Seven quantum particles joined as a network of 11 bonds: bounds from springs

Seven distinguishable particles of mass 1, except that number 4 has mass 4, move in the three-dimensional continuum at zero total momentum. They are bonded along 12, 13, 14, 17, 23, 24, 27, 37, 46, 56, 57, and H = Σpᵢ²/2mᵢ + Σ_bonds v(r), with ħ = 1. Bound the ground-state energy E for v = −1/r and v = r³.

Bounds are rounded outwards (lower ones down, upper ones up), and the constants in their formulas in the safe direction. Percentages come from the printed numbers.

If the kinetic energy is at least Σap², with each p conjugate to its bond, then E is at least the sum of the lowest levels e(a) of ap² + v. The naive split divides each particle's 1/2m equally among its bonds. Any springs kr²/2 on the bonds give a split that wastes nothing: if their ground state has ⟨r²⟩ = (3/2)D on a bond, then a = kD²/2 and p = Σₗ⟨rₗ·r⟩pₗ/⟨r²⟩ (optimized Hall–Post). In the tables D, a and e are rounded down in turn, and sums count each bond of a row. For k = 1 the normal modes' z = ω² solve (z − 1)(z − 5)(4z⁴ − 55z³ + 264z² − 508z + 310) = 0, and are 1, 1.13, 2.96, 4.40, 5, 5.26, so Σω = ΣD ≈ 10.41.
bonds | naive a | D | a
12 | 1/8 + 1/8 = 1/4 | 0.89442 | 0.39999
13, 23 | 1/8 + 1/6 = 7/24 | 0.95867 | 0.45952
14, 24 | 1/8 + 1/24 = 1/6 | 0.76026 | 0.28899
17, 27 | 1/8 + 1/8 = 1/4 | 0.91808 | 0.42143
37 | 1/6 + 1/8 = 7/24 | 0.96801 | 0.46852
46 | 1/24 + 1/4 = 7/24 | 0.93377 | 0.43596
56 | 1/4 + 1/4 = 1/2 | 1.19655 | 0.71586
57 | 1/4 + 1/8 = 3/8 | 1.14417 | 0.65456

For v = −1/r, scaling gives e(a) = −0.25/a. The best springs obey k ∝ 1/D^(3/2), solved by iteration (0.05 s) and rounded.
bond | naive e | e at k = 1 | tuned k | D | a | e
12 | −1.0000 | −0.6251 | 0.69 | 1.0736 | 0.3976 | −0.6288
13 (×2) | −0.8572 | −0.5441 | 0.53 | 1.2788 | 0.4333 | −0.5770
14 (×2) | −1.5000 | −0.8651 | 1 | 0.8363 | 0.3496 | −0.7152
17 (×2) | −1.0000 | −0.5933 | 0.56 | 1.2296 | 0.4233 | −0.5906
37 | −0.8572 | −0.5336 | 0.47 | 1.3795 | 0.4472 | −0.5591
46 | −0.8572 | −0.5735 | 0.39 | 1.5644 | 0.4772 | −0.5239
56 | −0.5000 | −0.3493 | 0.2 | 2.4575 | 0.6039 | −0.4140
57 | −0.6667 | −0.3820 | 0.23 | 2.2195 | 0.5665 | −0.4414
Summing over bonds gives E ≥ −10.5955 (naive), −6.4685 (k = 1) and −6.3328 (tuned k). Parabolas α + 0.257 kr²/2 that touch v lie above it, so envelope theory gives Σα + (3/2)Σω ≤ −8.4460 + 11.1105 × √0.257, and E ≤ −2.8135. A Gaussian with variances sD has ⟨H⟩ ≤ 2.7777/s − 7.7267/√s, so E ≤ −5.3733 at s = 0.517. Write it as exp(−ρ²/4s). Any function of this hyperradius ρ sees at most −0.61727∇² − 31.393/ρ in 18 dimensions, the operator that reproduces those terms, so E ≤ −5.5244.
Thus −6.3328 ≤ E ≤ −5.5244. Relative to the best upper bound, the three splits fall short by 92%, 17% and 15%, and the envelope misses by 49%. Tuning the springs closes 14% of the gap left at k = 1.

For v = r³, scaling gives e(a) ≥ 3.45056 a^(3/5). The best springs obey k ∝ √D, solved by iteration (0.05 s) and rounded.
bond | naive e | e at k = 1 | tuned k | D | a | e
12 | 1.501 | 1.99121 | 0.89 | 0.95238 | 0.40362 | 2.00204
13 (×2) | 1.647 | 2.16407 | 0.91 | 1.00913 | 0.46334 | 2.17485
14 (×2) | 1.177 | 1.63839 | 0.82 | 0.82406 | 0.27842 | 1.60217
17 (×2) | 1.501 | 2.05458 | 0.9 | 0.96733 | 0.42107 | 2.05353
37 | 1.647 | 2.18940 | 0.92 | 1.01164 | 0.47077 | 2.19570
46 | 1.647 | 2.09680 | 0.9 | 0.97579 | 0.42847 | 2.07511
56 | 2.276 | 2.82349 | 1 | 1.20905 | 0.73090 | 2.85893
57 | 1.915 | 2.67583 | 0.98 | 1.16478 | 0.66478 | 2.70082
Summing over bonds gives E ≥ 17.636 (naive), 23.49081 (k = 1) and 23.49370 (tuned k). Parabolas α + 3.06 kr²/2 that touch v lie below it, so envelope theory gives Σα + (3/2)Σω ≥ −4.363 + 14.904 × √3.06, and E ≥ 21.708. A Gaussian with variances sD has ⟨H⟩ ≤ 3.7262/s + 69.728 s^(3/2), so E ≤ 23.573 at s = 0.263. Functions of its hyperradius see at most −0.82805∇² + 0.87710 ρ³ in 18 dimensions, so E ≤ 23.554.
Thus 23.49370 ≤ E ≤ 23.554. Relative to the best upper bound, the three splits fall short by 25%, 0.27% and 0.26%, and the envelope misses by 7.8%. Tuning the springs closes 5% of the gap left at k = 1.